A wire with three sharp bends

A hard-walled strip of width 1 has mitred corners. Its centre line comes from infinity, turns 135° left at A, runs 2.5, turns 120° right at B, runs 2.5, turns 90° left at C, and goes on for ever. Bound the eigenvalues λₙ of −∇² below the continuum's edge π².

Bounds are rounded outwards (lower ones down, upper ones up), and the sector's radius is rounded down. Gaps and binding energies come from the printed numbers.

A 45° sector of radius 2.613 fits into the outer corner at A, out to the inner corner. The first zero of J₄ is below 7.589, so λ₁ ≤ (7.589/2.613)² ≤ 8.436, which is already below the edge.

Let the two leads start 1/4 beyond the first and last inner corners. Cut each lead off. A hard wall at the cut raises the levels. A Robin wall with the coefficient κ = √(t − ε), where t is that lead's threshold, can only lower any level that lies below the energy ε. With ε at the edge, finite elements (Lehmann–Goerisch from below, Ritz from above) bracket the count:

lead kept, in widths | Robin levels ≥ | hard levels ≤ | count | time
0 | 6.581, 8.088, 8.913, 13.21 | 7.157, 8.307, 10.59 | 2 to 3 | 0.5 s
1/2 | 6.801, 8.148, 9.140, 11.61 | 6.905, 8.202, 9.753, 13.57 | 3 | 0.5 s
3/2 | 6.848, 8.170, 9.288, 10.44 | 6.855, 8.176, 9.409, 11.89 | 3 | 0.5 s

Putting ε at each level gives the lower bounds below, and trial tails that decay at the rate κ give the upper ones. Binding is the edge minus the upper bound.

n | κ | lower | upper | binding/edge | gap/binding
1 | 1.736 | 6.8504 | 6.8525 | 30.6% | 0.070%
2 | 1.302 | 8.17236 | 8.17312 | 17.2% | 0.045%
3 | 0.7273 | 9.33945 | 9.34026 | 5.36% | 0.15%

So exactly three levels lie below the edge. By the same method, a lone bend has its lowest level in [9.1690, 9.1702] at 90°, [7.9131, 7.9186] at 120° and [6.9769, 6.9784] at 135°. So by the upper bounds λ₁ binds 1.04 times as strongly as the sharpest bend alone. The table gives the trial probabilities (uncertified).

n | AB | BC | both ends
1 | 52.6% | 5.5% | 41.9%
2 | 37.6% | 49.8% | 12.6%
3 | 4.7% | 37.1% | 58.2%